An image state above a dielectric film

A film of thickness d = 20 and permittivity 3 lies on a substrate of permittivity 9, so v = 0.125/z + 0.09375Σ (−0.25)ⁿ⁻¹/(z + 20n) over n ≥ 1. In atomic units H = −½ d²/dz² + V on the continuum z > 0, with a hard wall at 0 and V = −v. Enclose E, the lowest level.

Bounds are rounded outwards (lower ones down, upper ones up), and coefficients so as to raise the parabola. Gaps and percentages come from the printed numbers.

Near 0, v ≈ 0.125/z + 0.004184, and far out v ≈ 0.2/z − 1.2/z². Since V ≥ −0.2/z, the Coulomb level with no nodes, n = 1, gives E ≥ −0.2²/(2·1²) = −1/50. V is concave in z², so it lies below the parabola −0.01449 + 0.00001732z² that touches at z = 16. Its frequency is ω = √0.00003464, so E ≤ −0.01449 + 1.5ω ≤ −0.00566.

The positive function ψ = z (z + 20)^(0.4) exp(−0.145z) has
  Hψ/ψ = V − 0.0105125 + 0.125/z + 0.078/(z + 20) + 0.12/(z + 20)².
Interval arithmetic shows that this exceeds −0.0106 everywhere, so by Barta's theorem E does too.
Some values, each from the unrounded v:
z | z·v | V | parabola | Hψ/ψ
0.3 | 0.126 | −0.421 | −0.0145 | −0.01050
1 | 0.129 | −0.129 | −0.0145 | −0.01050
3 | 0.136 | −0.0453 | −0.0143 | −0.01050
6 | 0.144 | −0.0240 | −0.0139 | −0.01051
8 | 0.148 | −0.0186 | −0.0134 | −0.01051
10 | 0.152 | −0.0152 | −0.0128 | −0.01051
20 | 0.165 | −0.00826 | −0.00756 | −0.01050
30 | 0.173 | −0.00576 | 0.00110 | −0.01050
60 | 0.184 | −0.00306 | 0.0479 | −0.01050

Temple's E ≥ ⟨H⟩ − variance/(ρ − ⟨H⟩) needs a floor ρ under all but one level. Counting nodes in a staircase below V gives ρ = −0.00339. The trial φ = z (1 + 0.025z)exp(−0.15z) has Hφ = z (−0.006875 − 0.00028125z)exp(−0.15z) + (V + 0.125/z)φ, so ⟨H⟩ ≈ 0.00849 − 0.01899 = −0.01050, the first term being kinetic, with variance 1.94e-8. Subtracting 1.94e-8/0.00711 gives E ≥ −0.01051.

Lehmann's and Ritz's bounds from z (1 + (α − 0.125)z)exp(−αz), with a geometric sequence of α chosen afresh in each row. The moments (uncertified) are Ritz's, and the variance is that of the mixture with the highest Temple bound. Gaps are relative to the binding at the best upper bound.
functions | first α | ratio | ⟨z⟩ | ⟨v⟩ | variance | lower | upper | gap/binding | seconds, given the α
1 | 0.15 | – | 11.4 | 0.0190 | 1.9e-8 | −0.0105059 | −0.0105031 | 2.7e-4 | 0.01
2 | 0.15 | 1.3 | 11.3 | 0.0192 | 1.9e-11 | −0.0105043305 | −0.0105043288 | 1.6e-7 | 0.01

So −0.0105043305 ≤ E ≤ −0.0105043288. Half of the variance comes from z < 4.7 with one function, and from z < 14 with 2. Relative to the binding energy, the earlier lower bounds fall short of the best upper one by 90% (Coulomb) and 0.91% (Barta). The state is bound by about 286 meV, 0.60 nm above the wall on average.

Varying d:
d | parabola | lower | upper
7 | −0.00694 | −0.012781 | −0.012780
14 | −0.00609 | −0.011202 | −0.011201
20 | −0.00566 | −0.010505 | −0.010504
28 | −0.00526 | −0.009936 | −0.009935
56 | −0.00457 | −0.009044 | −0.009043